The mixture A₃B₃C₂ in a one-dimensional trap, with contact forces

Three bosons A of mass 1, three bosons B of mass 4 and two bosons C of mass 1 move in ℝ, each with p²/2m + ½mx² (ħ = ω = 1). A pair at distance r has V = 0.25δ(r) for AA, V = −0.75δ(r) for AB, V = −0.25δ(r) for AC, V = 0.5δ(r) for BB, V = −0.25δ(r) for BC and V = −0.25δ(r) for CC. E is the ground-state energy.

Bounds, including those on the pairs' levels, are rounded outwards (lower ones down, upper ones up). The gap and percentages come from the printed numbers.

The total mass is 3 + 12 + 2 = 17. Post's identity makes H − 1/2 a sum of pair terms ½wp² + ½kr² + V, with k = mm′/17 and w = (m + m′)²/(17mm′). For gδ(r) the lowest level is η√(wk), where 2Γ(¾ − η/2)/Γ(¼ − η/2) = −γ and γ = g/(w³k)^¼.
pair | number | k | w | √(wk) | γ | η | level ≥
AA | 3 | 1/17 | 4/17 | 0.1176 | 1.503 | 1.0044 | 0.1181
AB | 9 | 4/17 | 25/68 | 0.2941 | −2.2808 | −2.5554 | −0.7516
AC | 6 | 1/17 | 4/17 | 0.1176 | −1.5026 | −1.0369 | −0.1220
BB | 3 | 16/17 | 4/17 | 0.4706 | 1.503 | 1.0044 | 0.4726
BC | 6 | 4/17 | 25/68 | 0.2941 | −0.7603 | −0.0818 | −0.0241
CC | 1 | 1/17 | 4/17 | 0.1176 | −1.5026 | −1.0369 | −0.1220
So E ≥ 0.5 + 3 × 0.1181 − 9 × 0.7516 − 6 × 0.1220 + 3 × 0.4726 − 6 × 0.0241 − 0.1220 = −5.4909.

The internal kinetic energy of A₃, B₃ and C₂ can be reshared, since any normalized mix of pᵢ − P/N, pⱼ − P′/N′ and two species' relative momentum is conjugate to r, with P and P′ their total momenta. A share s from N bosons of total mass M gives like pairs w = 4s/M, and n unlike pairs √w = Σ√(s(N − 1)²/Mn) + √((M + M′)²/17MM′n). A gives 0.026 (was 3/17) to AA, 0.9 (was 12/17) to AB and 0.074 (was 2/17) to AC; B gives 0.709 (was 3/17) to AB, 0.22 (was 12/17) to BB and 0.071 (was 2/17) to BC; C gives 0.38 (was 3/17) to AC, 0.461 (was 12/17) to BC and 0.159 (was 2/17) to CC (0.10 s to optimize).
pair | w, rounded down | √(wk) | γ | η | level ≥
AA | 0.026 × 4/3 ≥ 0.034666 | 0.04516 | 6.319 | 1.3345 | 0.0602
AB | [√(0.9 × 4/27) + √(0.709 × 1/27) + √(25/612)]² ≥ 0.53189 | 0.35377 | −1.72899 | −1.42095 | −0.5027
AC | [√(0.074 × 2/9) + √(0.38 × 1/12) + √(25/612)]² ≥ 0.25836 | 0.1233 | −1.4008 | −0.8790 | −0.1084
BB | 0.22 × 1/3 ≥ 0.073333 | 0.2627 | 3.602 | 1.2309 | 0.3233
BC | [√(0.071 × 1/18) + √(0.461 × 1/12) + √(49/612)]² ≥ 0.29350 | 0.2628 | −0.90018 | −0.2287 | −0.0602
CC | 0.159 × 2 ≥ 0.31800 | 0.1368 | −1.19876 | −0.5920 | −0.0810
Now E ≥ 0.5 + 3 × 0.0602 − 9 × 0.5027 − 6 × 0.1084 + 3 × 0.3233 − 6 × 0.0602 − 0.0810 = −3.9664.

From above take exp(−½Σar²), with a = 0.021 for AA, 0.77 for AB, 0.15 for AC, 0.52 for BB, 0.43 for BC and 0.15 for CC. A pair has ⟨r²⟩ = (1/2)R and ⟨δ⟩ = 1/√(πR), where R is its resistance in a network of conductances a. Modes within A have stiffness 3 × 0.021 + 3 × 0.77 + 2 × 0.15 = 2.673, within B have stiffness 3 × 0.77 + 3 × 0.52 + 2 × 0.43 = 4.73 and within C have stiffness 3 × 0.15 + 3 × 0.43 + 2 × 0.15 = 2.04. Energies are rounded up.
pair | R | (1/4)a(1/m + 1/m′) | (1/4)kR | ⟨V⟩ | all such pairs
AA | 2/2.673 ≈ 0.7482 | 0.0105 | 0.0111 | 0.1631 | 0.5541
AB | (2/3)/2.673 + (2/3)/4.73 + 1/7.597 ≈ 0.5220 | 0.2407 | 0.0308 | −0.5856 | −2.8269
AC | (2/3)/2.673 + (1/2)/2.04 + 1/2.780 ≈ 0.8542 | 0.0750 | 0.0126 | −0.1526 | −0.3900
BB | 2/4.73 ≈ 0.4228 | 0.0650 | 0.0995 | 0.4339 | 1.7952
BC | (2/3)/4.73 + (1/2)/2.04 + 1/3.377 ≈ 0.6822 | 0.1344 | 0.0402 | −0.1707 | 0.0234
CC | 2/2.04 ≈ 0.9804 | 0.0750 | 0.0145 | −0.1424 | −0.0529
With the centre of mass, E ≤ −0.3971.

So −3.9664 ≤ E ≤ −0.3971. The gap 3.5693 is 39% of the trial state's Σ|⟨V⟩| = 9.14, and resharing closed 30% of Post's. Gaussians of the unrounded widths overshoot the reshared levels by totals of 0.3768 for AA, 1.8238 for AB, 0.2641 for AC, 0.7604 for BB, 0.2235 for BC and 0.0342 for CC, leaving 0.0865 for the trial state's extra kinetic energy and rounding. Attraction wins, as E is below the free 4. Without the trap this state has internal energy −1.837 or less, so some of the atoms bind by themselves.

Changing only AB gives:
V for AB | A's share to AB | Post | reshared | upper
0.75δ(r) | 0.55 | 4.236 | 4.459 | 6.674
−0.375δ(r) | 0.746 | −0.091 | 0.203 | 1.931
−1.5δ(r) | 0.982 | −26.235 | −17.414 | −7.369